Nine spin-½ electrons on Haldane's sphere at 2l = 8 with Coulomb repulsion, total spin 7/2

N = 9 spin-½ electrons share the 9 orbitals of one Landau level on a sphere, a finite shell with l = 4. That is the value 2l = N − 1 of the ferromagnetic ν = 1 state. With n_m the number of pairs of angular momentum 2l − m (spin triplets for odd m, singlets otherwise), and Haldane's pseudopotentials V_m as coefficients,
H = 0.9872 n₀ + 0.5085 n₁ + 0.3937 n₂ + 0.3394 n₃ + 0.308 n₄ + 0.2883 n₅ + 0.2757 n₆ + 0.2682 n₇ + 0.2647 n₈.
These are the rounded values for 1/r (in units of e²/εℓ) in the n = 0 Landau level, with r the chord in magnetic lengths ℓ and radius √4. There is no neutralizing background. Bound the lowest energy E with total spin S = 7/2.

Bounds are rounded outwards (lower ones down, upper ones up), and the certificate's constant down. Gaps come from the printed numbers, and the shares of the excess are rounded to sum to 100%.

The 9 numbers n_m ≥ 0 sum to 36, of which S(S + 1)/2 + 3N(N − 2)/8 = 63/2 are triplets. Spread evenly over the pair states they give 15.042, the mean energy of all 80 states with S = S_z = 7/2. The best S = 7/2 vector in 9 occupation states (30 ms) gives E ≤ 14.319. Gaps to the upper bound are given as shares of the 0.723 gained below that mean.

Minimizing ⟨H⟩ over mean n_m, under conditions that every state obeys, bounds E from below. The rank-k density multipole has the square G_k = 9 + 2 Σ R_k(m) n_m ≥ 0, where the 6j symbol in R_k(m) = 9(−1)^m{4 4 8−m; 4 4 k} makes it a polynomial in x = (8 − m)(9 − m)/40 − 1: R₁ = x, R₂ = (120 x² + 3 x − 40)/77. The spin density gives G′_k = 27 + 2 (Σ_triplet − 3 Σ_singlet) R_k n_m ≥ 0.
With G₁ alone, the minimum 13.282 has n₁ = 63/13, n₂ = 4.5 and n₃ = 693/26, where R₁ ≈ 0.400, 0.050, −0.250 and G₁ = 0.
With G₁ and G₂ alone, the minimum 14.077 has n₁ = 490/39, n₂ = 4.5, n₃ = 153/13 and n₇ = 43/6, where R₂ ≈ −0.255, −0.514, −0.432, 0.850 and G₁ = G₂ = 0.
With G₁, …, G₃ alone, the minimum 14.162 has n₁ ≈ 13.95, n₂ = 4.5, n₃ = 68/13, n₅ = 119/11 and n₇ = 1.5, where R₃ ≈ −0.509, −0.155, 0.318, 0.248, −0.700 and G₁ = G₂ = G₃ = 0.
With G₁, …, G₄ alone, the minimum 14.182 has n₁ ≈ 14.87, n₂ = 9/11, n₃ = 119/13, n₄ = 63/44, n₅ = 329/44 and n₈ = 2.25, where R₄ ≈ −0.392, 0.360, 0.290, −0.233, −0.474, 1.000 and G₁ = G₂ = G₃ = G₄ = 0.
Each row gives the bound, and the multipole that its minimum violates most (relative to its constant term), both from unrounded n_m.
conditions | E ≥ | gap | worst multipole | time
G_k, k ≤ 1 | 13.282 | 143% | G₂ = −21 | <1 ms
G_k, k ≤ 2 | 14.077 | 33% | G₃ = −7.7 | <1 ms
G_k, k ≤ 3 | 14.162 | 22% | G₄ = −4.4 | 1 ms
G_k, k ≤ 4 | 14.182 | 19% | G₇ = −5.5 | 1 ms
G_k, k ≤ 5 | 14.183 | 19% | G₆ = −0.83 | 2 ms
G_k, k ≤ 6 | 14.183 | 19% | G′₂ = −2.0 | 2 ms
G_k, k ≤ 8 | 14.183 | 19% | G′₂ = −0.33 | 3 ms
all G_k, G′_k | 14.183 | 19% | all ≥ 0 | 5 ms
Onsager's choice, subtracting the potential's own multipole expansion, gives 14.182 (gap 19%).

A rounded certificate for the full linear program subtracts
0.2 G₁ + 0.1273 G₂ + 0.0636 G₃ + 0.0244 G₄ + 0.0068 G₅ + 0.0012 G₆ + 0.0001 G′₂ − 0.0003 (triplets − 63/2)
from H, leaving the constant −3.82185 and pair energies ≥ 0.50001. So E ≥ 36·0.50001 − 3.82185 ≥ 14.178. The best trial state's excess of 0.141 over that sits, by unrounded values, in G₂ (27%), G₃ (27%), G₄ (18%), G₁ (14%) and G₅ (7%), with the other 7% in smaller terms. The unrounded certificate, which isn't printed, proves the stronger 14.183.

For cubic O, O†O + OO† has no three-body part, so it constrains the n_m too. Its positivity for O = a†a†a† (T1: 18 blocks up to 3×3, 30 ms) gives 14.288 (gap 4.3%). Adding O = a†a†a (T2: 24 blocks up to 9×9, 0.1 s) gives 14.290 (gap 4.0%). In all, 14.290 ≤ E ≤ 14.319, with the lower bound from the run with T2, whose own certificate isn't printed.

The mean n_m at each optimum, and the structure factor from all the unrounded n_m (uncertified):
m | x | spread evenly | linear program | + T1, T2 | best trial
0 | 0.80 | 1.70 | 0.0008 | 0.31 | 0.38
1 | 0.40 | 13.13 | 14.99 | 14.18 | 14.00
2 | 0.05 | 1.30 | 0.08 | 1.15 | 1.37
3 | −0.25 | 9.63 | 10.67 | 9.60 | 9.47
4 | −0.50 | 0.90 | 0.91 | 1.45 | 1.50
5 | −0.70 | 6.13 | 5.20 | 5.57 | 5.68
6 | −0.85 | 0.50 | 2.53 | 1.25 | 1.03
7 | −0.95 | 2.63 | 0.64 | 2.15 | 2.35
8 | −1.00 | 0.10 | 0.98 | 0.35 | 0.22
G_k/9 for k = 1, …, 8, linear program: 0, 0, 0, 0, 0, 0, 0.01, 1.05.
+ T1, T2: 0.00, 0.04, 0.04, 0.10, 0.13, 0.21, 0.28, 0.49.
Best trial: 0.01, 0.03, 0.07, 0.11, 0.17, 0.23, 0.31, 0.40.

The same conditions, spin by spin:
S | E ≥ | E ≤
1/2 | 14.468 | 14.696
3/2 | 14.432 | 14.574
5/2 | 14.373 | 14.449
7/2 | 14.290 | 14.319
9/2 | 14.183 | 14.184
So the ground state has S = 9/2.